Cutting the cinnamyl anion into fragments: lower bounds in the Hubbard model

The neutral parent is C₉H₉, with the SMILES [CH2]C=Cc1ccccc1. Its nine carbons, numbered in that order, have one π orbital each, and the nine bonds are 1–2–…–9 and 4–9. The Hamiltonian is H = −t Σ hᵢⱼ + U Σ nᵢ↑nᵢ↓, where hᵢⱼ = Σσ (c†ᵢσ cⱼσ + h.c.) hops along a bond. Here t = 1 and U = 8, so energies are in units of t.

We bound E₀, the lowest energy of this finite lattice model with 10 π electrons, using interacting pieces of at most six atoms.

Bounds are rounded outwards (lower ones down, upper ones up). Gaps and percentages come from the printed numbers.

From above, the best determinant found, which breaks spin symmetry with |n↑ − n↓| up to 0.97, gives 4.746 and a Lanczos vector of spin 0 over 15,876 determinants gives E₀ ≤ 3.400, with a hopping energy of −6.81. For a lower bound, put xᵢ = nᵢ − 1 and qᵢ = xᵢ²/2. Since Σxᵢ = 1, the on-site terms equal 8Σqᵢ + 4, and any multiple μ(Σxᵢ − 1) can be subtracted. If H is cut into pieces, E₀ is at least the sum of their lowest eigenvalues, each taken over all electron numbers N and spins S (Anderson's bound).

Start with the bonds. Each term is shared equally among those of the nine pieces that contain it. Here μ = 3.6, which leaves a constant of 7.6. Like pieces share a row.

piece | how many | N, S | energy ≥
−h₁₂ + 8q₁ + 4q₂ − 3.6x₁ − 1.8x₂ | 1 | 3, 1/2 | −0.705
−h₂₃ + 4(q₂ + q₃) − 1.8(x₂ + x₃) | 5 | 2, 0 | −0.829
−h₃₄ + 4q₃ + (8/3)q₄ − 1.8x₃ − 1.2x₄ | 3 | 2, 0 | −0.953

So E₀ ≥ 7.6 − 0.705 − 5×0.829 − 3×0.953 = −0.109. The pieces' ground states disagree: ⟨q₂⟩ is 0.073 in {2, 3} but 0.275 in {1, 2} (the symmetry-averaged trial state has 0.071). Moving a little of a term to the piece where it contributes the higher energy raises the sum.

The next table tunes the shares, then adds a free-electron piece that spans the whole graph (its minimum is −Σ|one-electron levels|), and then lets overlapping pieces trade terms Sᵢ·Sⱼ, xᵢxⱼ and longer hops that cancel in the sum. Each entry has its own tuned μ. A piece that lies inside a larger one is dropped. A linking piece is a bond that those rings miss, with its neighbours if that makes at most six.

pieces | how many | atoms in each | equal | tuned | free piece | trades | gap/hopping energy | seconds
bonds | 9 | 2 | −0.090 | −0.008 | 0.303 | 0.303 | 45% | 0.7
stars (an atom and its neighbours) | 8 | 3–4 | 2.100 | 2.633 | 2.633 | 2.640 | 11% | 1.6
connected triples | 10 | 3 | 1.901 | 2.228 | 2.228 | 2.255 | 17% | 1.3
hexagons with linking pieces | 3 | 4–6 | 2.763 | 3.224 | 3.224 | 3.249 | 2.2% | 3.5
connected sets of four | 12 | 4 | 1.998 | 2.836 | 2.836 | 2.867 | 7.8% | 2.2
bonds with all their neighbours | 8 | 4–5 | 2.271 | 2.906 | 2.906 | 2.954 | 6.5% | 2.1

For the hexagons with linking pieces, the three steps remove 72%, 0% and 4% of the equal shares' gap.

Here is a whole certificate on the hexagons with linking pieces, with the shares from the column “trades” rounded. Here μ = 2.65, which leaves a constant of 6.65. One piece is left with no terms. A piece's slack is its mean in the trial state less its bound.

piece | copies | N, S | energy ≥ | slack
−h₁₂ − 0.8h₂₃ + 0.08h₂₄ − 0.73h₃₄ + 8q₁ + 7.49q₂ + 5.59q₃ + 1.89q₄ − 2.65x₁ − 2.45x₂ − 1.53x₃ − 0.42x₄ + 0.16x₂x₃ − 0.39x₂x₄ − 1.27x₃x₄ − 0.11S₂·S₃ − 0.01S₂·S₄ − 0.45S₃·S₄ | 1 | 4, 0 | −0.745 | 0.028
−0.2h₂₃ − 0.08h₂₄ − 0.27h₃₄ − 0.32(h₄₅ + h₄₉) − 0.06h₅₉ + 0.51q₂ + 2.41q₃ + 2.89q₄ + 0.78(q₅ + q₉) − 0.2(x₂ + x₅ + x₉) − 1.12x₃ − 1.32x₄ − 0.16x₂x₃ + 0.39x₂x₄ + 1.27x₃x₄ − 0.22(x₄x₅ + x₄x₉) − 0.28x₅x₉ + 0.11S₂·S₃ + 0.01S₂·S₄ + 0.45S₃·S₄ + 0.08(S₄·S₅ + S₄·S₉) + 0.12S₅·S₉ | 1 | 7, 1/2 | −0.760 | 0.081
−0.68(h₄₅ + h₄₉) − (h₅₆ + h₆₇ + h₇₈ + h₈₉) + 0.06h₅₉ + 3.22q₄ + 7.22(q₅ + q₉) + 8(q₆ + q₇ + q₈) − 0.91x₄ − 2.45(x₅ + x₉) − 2.65(x₆ + x₇ + x₈) + 0.22(x₄x₅ + x₄x₉) + 0.28x₅x₉ − 0.08(S₄·S₅ + S₄·S₉) − 0.12S₅·S₉ | 1 | 6, 0 | −1.905 | 0.050

So E₀ ≥ 6.65 − 0.745 − 0.760 − 1.905 = 3.240. The slacks add up to 0.159, which is this certificate's gap up to rounding, and 51% of that lies in the piece on {2, 3, 4, 5, 9}. The best entry in the table of all the cuts gives 3.249 ≤ E₀ ≤ 3.400.